Slowest relaxation of a stirred mixture of 3 species

N particles react by
A + B ⇌ A + C, k = 2 forward, 2 back
A + C ⇌ 2C, k = 1 forward, 2 back
2B ⇌ B + C, k = 1 forward, 1 back
2B ⇌ 2C, k = 2 forward, 2 back
at rates k·nn′/N, or k·n(n − 1)/N for like reactants. Bound the master equation's least nonzero decay rate Δ, over all compositions, as N → ∞.

All bounds are rounded outwards (lower ones down, upper ones up). The percentage width comes from the printed bounds.

Write dp/dt = −Hp/N. Detailed balance holds at A:B:C = 2:1:1, so H is similar to a sum of positive terms hᵢⱼ, one for each pair of particles. Two particles: H = [[2,−2,0,0,0], [−2,3,0,0,−4], [0,0,6,−1,−4], [0,0,−2,1,0], [0,−1,−4,0,8]] on AB,AC,BB,BC,CC; and H = 0 on any other pair. So a pair term has norm at most 11.506.

Upper bounds. The fractions obey a′ = −ac + 2c², b′ = −2ab + 2ac − 5b² + bc + 4c², c′ = 2ab − ac + 5b² − bc − 6c². Near an equilibrium, linear observables are eigenfunctions up to an error of order 1/√N, so each nonzero eigenvalue x of the linearized dynamics is at least Δ. Among the species present, its matrix is minus the Jacobian. For absent species it is instead minus the rate matrix of one such particle in that background, which counts as lost when a reaction leaves two of them. For example, by composition A:B:C,
1:0:0 has [[0,0,0], [0,2,−2], [0,−2,3]], x(x² − 5x + 2) = 0, so Δ ≤ (5 − √17)/2 ≤ 0.4385.
2:1:1 has [[1,0,−2], [0,13,−13], [−1,−13,15]]/4, x(4x² − 29x + 13) = 0, so Δ ≤ (29 − √633)/8 ≤ 0.4801.

Lower bounds. H² sums products of pair terms that coincide (≥ 0), share one particle (T) or are disjoint (R ≥ 0). If T + tR ≥ κH for n particles and some fixed t, averaging over the n-subsets of N particles gives T + tR(n − 3)/(N − 3) ≥ κH(N − 2)/(n − 2). For large N the left side is at most H², so Δ ≥ κ/(n − 2). For n = 3, κ is the least generalized eigenvalue away from the zero mode. On the class of connected states on which H acts:
AAB,AAC,ABB,ABC,ACC,BBB,BBC,BCC,CCC: H = [[4,−4,0,0,0,0,0,0,0], [−4,6,0,0,−4,0,0,0,0], [0,0,10,−3,−4,0,0,0,0], [0,0,−6,6,−4,0,0,−4,0], [0,−2,−4,−2,14,0,0,0,−12], [0,0,0,0,0,18,−2,−4,0], [0,0,0,0,0,−6,8,−2,−12], [0,0,0,−1,0,−12,−2,10,0], [0,0,0,0,−2,0,−4,0,24]], T = [[16,−20,0,0,8,0,0,0,0], [−20,26,0,8,−36,0,0,0,48], [0,0,64,−23,−28,0,0,4,48], [0,8,−46,38,−44,0,8,−20,24], [4,−18,−28,−22,134,0,32,8,−324], [0,0,0,0,0,222,−30,−52,24], [0,0,0,2,16,−90,68,−6,−216], [0,0,2,−5,4,−156,−6,66,0], [0,4,8,2,−54,24,−72,0,396]], κ = −1.781
That proves nothing.

Lower bounds on Δ as n grows. Knabe's version uses only the n-particle gap ε and the pair term's norm, and the other columns are κ/(n − 2):
n | largest matrix | gap ε of H ≥ | Knabe (ε − 11.506)/(n − 2) | t = 0 | t = 1 | t = 100 | seconds
3 | 9 | 1.139 | none | fails (≈ −1.8) | fails (≈ −1.8) | fails (≈ −1.8) | 0.01
4 | 14 | 1.368 | none | fails (≈ −1.2) | fails (≈ −1.0) | fails (≈ −0.39) | 0.01
5 | 20 | 1.57 | none | fails (≈ −0.89) | fails (≈ −0.71) | fails (≈ −0.18) | 0.01
7 | 35 | 2.015 | none | fails (≈ −0.59) | fails (≈ −0.40) | 0.0974 | 0.02
10 | 65 | 2.866 | none | fails (≈ −0.38) | fails (≈ −0.18) | 0.308 | 0.03
15 | 135 | 4.792 | none | fails (≈ −0.22) | 0.0281 | 0.415 | 0.1
25 | 350 | 9.571 | none | fails (≈ −0.097) | 0.233 | 0.4319 | 0.9

So 0.4319 ≤ Δ ≤ 0.4385, a width of 1.5% of the upper bound. A worst state (uncertified) at n = 25, t = 100 has mean composition 96:2:2%, against 100:0:0% for the best equilibrium above.